Jaynes–Cummings–Hubbard model on the kagome lattice at filling 2

Each site of the infinite kagome lattice (corner-sharing triangles) holds any number of photons a, and one two-level atom with lowering operator σ, so that n = a†a + σ†σ counts excitations. A site has 4 neighbours.
H = −Σ_⟨ij⟩ K_ij + Σ u_i, with K_ij = a_i†a_j + h.c. and u = −60(a†σ + σ†a).
Bound e, the lowest energy per site at mean density ⟨n⟩ = 2.

Bounds and percentage ranges are rounded outwards (lower ends down, upper ends up), and the tail's coefficients down. Gaps and other percentages come from the printed numbers.

Anderson's bound writes H as a sum of overlapping cluster Hamiltonians h, each at least its lowest level. A chemical potential handles the density: replacing u by v = u + 25n shifts e by 50. Each h conserves N = Σ n, so small N can be diagonalized (levels at or near the minimum are rounded down, to certified floors). For the tail of large N, h is bounded by a sum of one-site floors, since ±K_ij ≤ n_i + n_j, and a tangent to the lower polariton, −60√n, gives u ≥ −247/4 − (3600/247)n.
A bond has h = −K₁₂ + ¼(v₁ + v₂). For N = 0…7 the lowest levels are 0, −9.258, −17.664, −19.031, −19.5391, −19.358, −18.686, −17.642. For whole n the floor is 1.6062n − 15.4375 ≥ 1.6n − 15.4375 on each end, so h ≥ 1.6N − 30.875, which is at least −18.075 from N = 8 on. So e ≥ −50 + 2 × (−19.5391) ≥ −89.079.

For the star of bonds around a site, let h be 0.58u + 14.6n at the centre, plus the mean of 0.42u + 11.2n − 2K over its 4 neighbours. For N = 0…13 the lowest levels are 0, −20.223, −23.927, −27.539, −31.054, −34.459, −35.685, −36.321, −36.692, −36.866, −36.8733, −36.732, −36.462, −36.08, and none is below −35.599 from there to N = 32. For whole n the floor is 4.1465n − 35.815 ≥ 0.76n − 35.815 on the centre and 0.76963n − 6.48375 ≥ 0.76n − 6.48375 on each of 4 tips, so h ≥ 0.76N − 61.75, which is at least −36.67 from N = 33 on. The stars add up to H with u replaced by u + 25.8n, so e ≥ −51.6 − 36.8733 ≥ −88.474.

Trial states bound e from above. The best Gutzwiller product of one-site states that was found has probabilities P(0), P(1), … ≈ 0.001, 0.263, 0.506, 0.196, 0.031, 0.003, <0.001, … with |⟨a⟩| = 1.12 and |⟨σ⟩| = 0.40. From its unrounded amplitudes, on-site energy −83.1401 and hopping −4.9926 give e ≤ −88.132. Products of clusters of 2 sites, holding 1/4 of the bonds, give −88.153. Those of 3 sites, holding 1/2 of the bonds, give −88.184.

In the table, a cluster's bonds first have equal weights within a class, each with its share of its ends. Then each u, n and bond gets its own weight. The chemical potential is optimized for every entry. Sectors up to the listed N are certified one by one, on symmetric states, which hold the lowest level by Perron–Frobenius. A star's rim is the bonds among its tips. An asterisk means that the tail's floor is reached, so a higher N could do better. Gaps from the reweighted bounds to −88.184 are relative to T = 5.01, the size of the hopping energy in the cluster product.
clusters | sites | N ≤ | states in the largest sector | e ≥ (equal) | e ≥ (reweighted) | gap | seconds
bonds | 2 | 18 | 37 | −89.079 | −89.079 | 18% | 0.06
pairs of adjacent bonds | 3 | 19 | 742 | −88.742 | −88.727 | 11% | 1
triangles | 3 | 13 | 126 | −88.719 | −88.719 | 11% | 0.1
stars | 5 | 31 | 62096 | −88.482 | −88.474* | 5.8% | 46
stars with their rims | 5 | 25 | 71104 | −88.509 | −88.477* | 5.8% | 46

For the stars, leaving the weights of n or of u unoptimized gives −88.481 or −88.482. With all weights free, also making equivalent sites agree on every P(n) up to n = 5 gives −88.472. Thus −88.472 ≤ e ≤ −88.184, and the Gutzwiller bound is too high by 1.0% to 6.8% of T.

With the hopping scaled by s, using reweighted triangles:
s | e ≥ | Gutzwiller e ≤
1/4 | −85.232 | −84.925
1/2 | −86.219 | −85.784
3/4 | −87.428 | −86.912
5/4 | −90.053 | −89.401
3/2 | −91.415 | −90.702
2 | −94.200 | −93.376
As e is concave in s, the true hopping energy at s = 1 is at least (−94.2 + 88.184)/1 = −6.016 and at most (−88.184 + 85.232)/0.75 = −3.936.